Coupled CH₃ tops in dimethyl trisulfide

In dimethyl trisulfide (SMILES CSSSC), with the dihedrals S–S–S–C near 80° and S–S–S–C near 80°, top 1 is a CH₃ on S and top 2 a CH₃ on S. Let φᵢ be top i's angle from the potential's minimum, right-handed about the bond that points out to it. With pᵢ = −i∂/∂φᵢ, yᵢ = 1 − cos 3φᵢ and sᵢ = sin 3φᵢ, the model on the torus is, in cm⁻¹,

H = 5.24p₁² + 5.24p₂² − 0.12p₁p₂ + 328y₁ + 328y₂ − 2y₁y₂ − 9s₁s₂.

The potential was fitted to MP2/def2-TZVP energies of relaxed structures (rms error 30 cm⁻¹), and the kinetic terms come from the moments of inertia; the rounded numbers define H. Each pᵢ is conserved modulo 3. Let E(σ₁,σ₂) be the lowest level with pᵢ ≡ σᵢ, and bound E(0,0), E(1,0), E(1,1) and E(1,−1) well enough to order them. All claims are about this model, not about experiment.

Bounds, including derived ones and the separated tops' levels, are rounded outwards (lower ones down, upper ones up), unless marked ≈. The percentage comes from the printed numbers.

First separate the tops, using −0.12p₁p₂ ≥ −0.06(p₁² + p₂²), −2y₁y₂ ≥ −(y₁² + y₂²) and −9s₁s₂ ≥ −4.5(s₁² + s₂²), with y² = 2y − s². Then H ≥ h₁ + h₂, with h₁ = 5.18p₁² + 326y₁ − 3.5s₁² and h₂ the same for top 2. Plane waves with a bounded tail give their two lowest levels from below: h₁ has 83.385 and 243.947 for σ = 0, and 83.386 and 243.924 for σ = ±1. The sum of the two tops' lowest levels bounds a sector's lowest level. The smaller sum with one top excited, β, bounds its next level.

sector | separable bound | β
(0,0) | 166.77 | 327.332
(1,0) | 166.771 | 327.309
(1,1) | 166.772 | 327.31
(1,−1) | 166.772 | 327.31

Against the upper bound E(0,0) ≤ 169.733021 found below, this is 2.96 too low (1.7% of E(0,0), in 300 ms), whereas the product state closest to the last Ritz vector below gives E(0,0) ≤ 169.7363, 0.0033 higher. Switching on one coupling at a time (uncertified), −0.12p₁p₂ moves the level by −0.0027 and leaves a slack of 0.94; −2y₁y₂ moves the level by −0.036 and leaves a slack of 0.066; −9s₁s₂ moves the level by −0.012 and leaves a slack of 2.0.

In waves with pᵢ = σᵢ + 3kᵢ, the diagonal is the kinetic energy plus 654, and the elements for a step in (p₁, p₂) are −163 for ±(3, 0), −163 for ±(0, 3), 1.75 for ±(3, 3) and −2.75 for ±(3, −3). Keep |kᵢ| ≤ M. The Ritz vector's mean and variance, evaluated exactly, go into Temple's inequality with β. In the table it first beats the separable bound at M = 3, where it is 170.023 − 271.04/(327.332 − 170.023) ≈ 168.30 for E(0,0). Differences between sectors are taken before the levels' bounds are rounded.

M | E(0,0) | E(1,0) − E(0,0) | E(1,1) − E(1,−1) | time
1 | [−30, 237] | [−276, 270] | [−294, 294] | 10 ms
2 | [151, 177] | [−27, 27] | [−30, 30] | 20 ms
3 | [168.2, 170.1] | [−2.1, 1.9] | [−2.6, 2.6] | 30 ms
4 | [169.688, 169.739] | [−0.07, 0.06] | [−0.10, 0.10] | 40 ms
5 | [169.73237, 169.73308] | [−0.0007, 0.0013] | [−0.0017, 0.0017] | 60 ms
6 | [169.733016, 169.733022] | [0.000500, 0.000516] | [−1.5×10⁻⁵, 1.5×10⁻⁵] | 80 ms
7 | [169.733020, 169.733021] | [0.00050978, 0.00050986] | [−8×10⁻⁸, 8×10⁻⁸] | 100 ms
8 | [169.733020, 169.733021] | [0.00050982, 0.00050983] | [−1.06×10⁻⁹, −0.63×10⁻⁹] | 200 ms
9 | [169.733020, 169.733021] | [0.00050982, 0.00050983] | [−8.4205×10⁻¹⁰, −8.4125×10⁻¹⁰] | 200 ms
10 | [169.733020, 169.733021] | [0.00050982, 0.00050983] | [−8.4166×10⁻¹⁰, −8.4165×10⁻¹⁰] | 400 ms

The sign of E(1,0) − E(0,0) is fixed at M = 6 and the sign of E(1,1) − E(1,−1) is fixed at M = 8. The last row's bounds also put E(1,1) − E(1,0) in [0.00050982, 0.00050983], so the order in dimethyl trisulfide is E(0,0) < E(1,0) < E(1,1) < E(1,−1). The splitting E(1,0) − E(0,0) is 15.284 to 15.285 MHz. For independent tops the splittings would add; here the mean of E(1,±1) departs from that by an amount in [−2.56×10⁻¹⁰, −2.55×10⁻¹⁰]. Alone, and uncertified, −0.12p₁p₂ would make E(1,1) − E(1,−1) equal to −8.2×10⁻¹⁰, and −9s₁s₂ to 1.4×10⁻¹³.

Gaps and ratios use the printed bounds unless stated. Intermediate decimals and uncertified values are each rounded from full precision. The conclusions use the row M = 10.